A ladder of bounds on the lowest ¹A′, ³A′ and ³A″ levels of HeH₃³⁺ (butterfly, R = 1.5 bohr)

Two electrons move in the continuum around fixed nuclei: two equilateral triangles of side R share the edge He–H(1) and have their tips at H(2) and H(3), with a dihedral angle of 120°, where R = 1.5. In atomic units Ĥ = h₁ + h₂ + 1/r₁₂, with h = −∇²/2 − 2/r_He − 1/r_H(1) − 1/r_H(2) − 1/r_H(3). Energies omit the nuclear repulsion, 2·1/1.5 + 3·2/1.5 + 1/2.25 ≈ 5.778. The point group is Cs, with He at (−0.46, −0.47, 0), H(1) at (0.08, 0.93, 0), H(2) at (0.42, 0, 1.13) and H(3) at (0.42, 0, −1.13). In each of the sectors ¹A′ (totally symmetric), ³A′ and ³A″ (transforming like z), the levels are E₀ ≤ E₁ ≤ …, with each multiplet counted once. Enclose E₀.

Bounds are rounded outwards (lower ones and ρ down, upper ones up). Percentage gaps come from the printed numbers.

The simplest bound unites the centres. With the hydrogen-like g_A = −∇²/2 − 5/r_A, h = (2/5)g_He + (1/5)g_H(1) + (1/5)g_H(2) + (1/5)g_H(3), so dropping the repulsion and filling each g's shells gives at least −25 for singlets (1s²) and −15.625 for triplets (1s 2s). The states of h below −0.62 are counted by the eigenvalues above 1 of its Birman–Schwinger kernel. Expanding that in 2024 Sturmians, with a bound on the rest, shows that eigenvalue number 30 is at most 0.956, so there are only 29: 19×a′ + 10×a″. Gaussian orbitals |i⟩ approximate those, and 5×a′ + 2×a″ more allow for correlation. Bounds on their residuals prove h ≥ Σ eᵢ|i⟩⟨i| − 0.62(1 − P), where P projects on all 36. These are the main ones used below, with their radius about the centre of charge, their mean inverse distance from each kind of centre (which shows where they sit) and their e:

orbital | √⟨r²⟩ | ⟨1/r_He⟩ | ⟨1/r_H(1)⟩ | ⟨1/r_H(2)⟩ | e
1a′ | 0.966 | 1.86 | 0.79 | 0.74 | −4.109
2a′ | 1.37 | 1.03 | 1.11 | 0.73 | −2.713
1a″ | 1.53 | 0.71 | 0.65 | 0.95 | −2.504
3a′ | 1.63 | 0.71 | 0.77 | 0.68 | −2.175
4a′ | 2.2 | 0.67 | 0.52 | 0.52 | −1.718
5a′ | 2.2 | 0.56 | 0.60 | 0.57 | −1.489
2a″ | 2.3 | 0.56 | 0.48 | 0.53 | −1.386
3a″ | 2.5 | 0.46 | 0.50 | 0.50 | −1.311
4a″ | 3.3 | 0.39 | 0.36 | 0.42 | −1.160

¹A′ has 24·25/2 (a′⊗a′) + 12·13/2 (a″⊗a″) = 378 configurations. ³A′ has 24·23/2 (a′⊗a′) + 12·11/2 (a″⊗a″) = 342 configurations. ³A″ has 24·12 (a′⊗a″) = 288 configurations. Without repulsion a configuration has its bare energy, the sum of its e. A state with an electron outside P is only known to lie above −4.109 − 0.62 = −4.729, a ceiling on every bound from these orbitals. Bazley's projection restores part of the repulsion: by Cauchy–Schwarz, 1/r₁₂ is at least the operator that is (Q r₁₂ Q)⁻¹ on a set Q of configurations and 0 elsewhere, so that replacement lowers every level.

Alone in Q, a configuration is lifted by 1/⟨r₁₂⟩, which is less than its true ⟨1/r₁₂⟩, while the others stay at their bare energies. The lowest few are:

sector | configuration | bare | ⟨r₁₂⟩ | bare + 1/⟨r₁₂⟩ | ⟨1/r₁₂⟩
¹A′ | (1a′)² | −4.109 − 4.109 = −8.218 | 1.132 | −7.33 | 1.19
¹A′ | 1a′ 2a′ | −4.109 − 2.713 = −6.822 | 1.423 | −6.12 | 0.986
¹A′ | 1a′ 3a′ | −4.109 − 2.175 = −6.284 | 1.659 | −5.68 | 0.776
¹A′ | 1a′ 4a′ | −4.109 − 1.718 = −5.827 | 2.124 | −5.36 | 0.650
³A′ | 1a′ 2a′ | −4.109 − 2.713 = −6.822 | 1.786 | −6.26 | 0.640
³A′ | 1a′ 3a′ | −4.109 − 2.175 = −6.284 | 1.876 | −5.75 | 0.617
³A′ | 1a′ 4a′ | −4.109 − 1.718 = −5.827 | 2.200 | −5.37 | 0.530
³A′ | 1a′ 5a′ | −4.109 − 1.489 = −5.598 | 2.289 | −5.16 | 0.517
³A″ | 1a′ 1a″ | −4.109 − 2.504 = −6.613 | 1.845 | −6.07 | 0.622
³A″ | 1a′ 2a″ | −4.109 − 1.386 = −5.495 | 2.309 | −5.06 | 0.513
³A″ | 1a′ 3a″ | −4.109 − 1.311 = −5.420 | 2.496 | −5.02 | 0.465
³A″ | 1a′ 4a″ | −4.109 − 1.160 = −5.269 | 3.241 | −4.96 | 0.370

With Q made of all configurations of the lowest orbitals (33 s in all), each sector's first two levels are bounded as follows:

orbitals | size of Q in ¹A′ | E₀ ≥ | E₁ ≥ | size of Q in ³A′ | E₀ ≥ | E₁ ≥ | size of Q in ³A″ | E₀ ≥ | E₁ ≥
1 | 1 | −7.335 | −6.822 | 0 | −6.822 | −6.284 | 0 | −6.613 | −5.495
2 | 3 | −7.310 | −6.284 | 1 | −6.284 | −6.262 | 0 | −6.613 | −5.495
3 | 4 | −7.303 | −6.284 | 1 | −6.284 | −6.262 | 2 | −6.070 | −5.495
4 | 7 | −7.298 | −6.068 | 3 | −6.262 | −5.827 | 3 | −6.070 | −5.495
6 | 16 | −7.278 | −6.059 | 10 | −6.251 | −5.744 | 5 | −6.060 | −5.495
9 | 27 | −7.275 | −6.046 | 18 | −6.246 | −5.741 | 18 | −6.055 | −5.269
13 | 55 | −7.269 | −6.032 | 42 | −6.241 | −5.729 | 36 | −6.046 | −5.057
29 | 245 | −7.261 | −6.021 | 216 | −6.235 | −5.723 | 190 | −6.041 | −5.046
32 | 297 | −7.236 | −6.012 | 265 | −6.225 | −5.720 | 231 | −6.034 | −5.037
36 | 378 | −7.217 | −5.980 | 342 | −6.218 | −5.706 | 288 | −6.031 | −5.036

For a normalized ψ of K symmetrized correlated Gaussians, λ = ⟨Ĥ⟩ is an upper bound and r = (Ĥ − λ)ψ is the residual. If λ < ρ ≤ E₁, then (Ĥ − E₀)(Ĥ − ρ) ≥ 0, which gives Temple's E₀ ≥ λ − ‖r‖²/(ρ − λ). Even with half its kinetic energy, h is certified to stay above −6.4. So with T the electrons' kinetic energy and any s > 0, Ĥ + c ≥ (T + s)/2 for c = 12.8 + s/2. Dividing the product by Ĥ + c discounts the residual's short wavelengths, and gives the weighted bound E₀ ≥ λ − μ(ρ + c)/(ρ − λ) for a certified μ ≥ 2⟨r|(T + s)⁻¹|r⟩. Both norms are rounded up far enough to cover the rounding of λ.

¹A′ has ρ = −5.98, s = 2 and c = 13.8:

K | λ | ‖r‖² | μ | Temple's bound | weighted bound | seconds
4 | −7.096 | 4.88 | 0.126 | −11.47 | −7.979 | 0.3
8 | −7.139 | 3.30 | 0.0453 | −9.99 | −7.445 | 0.6
16 | −7.1556 | 2.10 | 0.0106 | −8.95 | −7.2262 | 1.4
32 | −7.1589 | 0.752 | 0.00228 | −7.797 | −7.1741 | 2.9
64 | −7.15976 | 0.396 | 0.000347 | −7.496 | −7.16207 | 8.5
128 | −7.159880 | 0.182 | 4.35×10⁻⁵ | −7.315 | −7.160169 | 24
256 | −7.1598942 | 0.0785 | 5.35×10⁻⁶ | −7.2265 | −7.1599297 | 90

In the last row ρ − λ = 1.1798942, so the weighted bound subtracts 5.35×10⁻⁶·7.82/1.1798942 ≤ 0.0000355.

³A′ has ρ = −5.706, s = 2 and c = 13.8:

K | λ | ‖r‖² | μ | Temple's bound | weighted bound | seconds
4 | −6.116 | 4.33 | 0.129 | −16.7 | −8.663 | 0.3
8 | −6.171 | 3.26 | 0.0598 | −13.19 | −7.212 | 0.6
16 | −6.195 | 2.05 | 0.0164 | −10.39 | −6.467 | 1.3
32 | −6.2015 | 1.16 | 0.00351 | −8.55 | −6.2589 | 3.4
64 | −6.20277 | 0.407 | 0.000514 | −7.023 | −6.21115 | 9.1
128 | −6.20295 | 0.210 | 8.14×10⁻⁵ | −6.626 | −6.20428 | 27
256 | −6.202980 | 0.103 | 1.21×10⁻⁵ | −6.411 | −6.203178 | 97

In the last row ρ − λ = 0.496980, so the weighted bound subtracts 1.21×10⁻⁵·8.094/0.496980 ≤ 0.000198.

³A″ has ρ = −5.036, s = 2 and c = 13.8:

K | λ | ‖r‖² | μ | Temple's bound | weighted bound | seconds
4 | −5.961 | 3.34 | 0.0924 | −9.58 | −6.837 | 0.3
8 | −5.995 | 2.44 | 0.0369 | −8.54 | −6.333 | 0.6
16 | −6.0074 | 1.38 | 0.0104 | −7.43 | −6.1013 | 1.7
32 | −6.0113 | 0.628 | 0.00216 | −6.656 | −6.0308 | 3.8
64 | −6.01213 | 0.313 | 0.000308 | −6.333 | −6.01490 | 9.7
128 | −6.012231 | 0.135 | 4.68×10⁻⁵ | −6.151 | −6.012652 | 28
256 | −6.0122464 | 0.0569 | 9.82×10⁻⁶ | −6.0706 | −6.0123346 | 92

In the last row ρ − λ = 0.9762464, so the weighted bound subtracts 9.82×10⁻⁶·8.764/0.9762464 ≤ 0.0000882.

Here are the lower bounds together. In brackets is each one's gap to the best upper bound, relative to the ionization energy (the ion's ground energy, from a separate trial function, less this level's upper bound: −4.108 + 7.159 = 3.051 for ¹A′, −4.108 + 6.202 = 2.094 for ³A′, −4.108 + 6.012 = 1.904 for ³A″).

method | ¹A′ | ³A′ | ³A″
united centres | −25 (585%) | −15.625 (450%) | −15.625 (505%)
bare | −8.218 (35%) | −6.822 (30%) | −6.613 (32%)
Bazley, one configuration | −7.335 (5.7%) | −6.284 (3.9%) | −6.072 (3.1%)
Bazley, 36 orbitals | −7.217 (1.9%) | −6.218 (0.72%) | −6.031 (0.98%)
Temple | −7.2265 (2.2%) | −6.411 (9.9%) | −6.0706 (3.1%)
weighted | −7.1599297 (0.0012%) | −6.203178 (0.0095%) | −6.0123346 (0.0046%)
E₀ ∈ | [−7.1599297, −7.1598942] | [−6.203178, −6.202980] | [−6.0123346, −6.0122464]

³A′ − ¹A′ is in [0.9567162, 0.9569497], and the first row whose bound on ³A′ proves that order is "bare". ³A″ − ¹A′ is in [1.1475596, 1.1476833], and the first row whose bound on ³A″ proves that order is "bare". Adding at least 5.777 for the centres puts ¹A′ above −1.383, at least 1.464 above separated ground-state He + H⁺ + H⁺ + H⁺ (at most −(2 − 5/16)² ≤ −2.847, by a screened 1s² trial function). Adding at least 5.777 for the centres puts ³A′ above −0.427, at least 2.073 above separated ground-state He⁺ + H + H⁺ + H⁺ (−2 − 1/2 = −2.5). The lowest triplet is ³A′, as the same methods give ³A″ ≥ −6.0123346. The last trial functions have these means, which are not bounds (Σ runs over the electrons, and equivalent centres are averaged):

state | kinetic energy | r₁₂ | 1/r₁₂ | Σ1/r_He | Σ1/r_H(1) | Σ1/r_H(2)
¹A′ | 2.993 | 1.37 | 0.938 | 3.206 | 1.661 | 1.509
³A′ | 3.519 | 1.91 | 0.595 | 2.792 | 1.857 | 1.438
³A″ | 3.075 | 1.98 | 0.575 | 2.462 | 1.422 | 1.658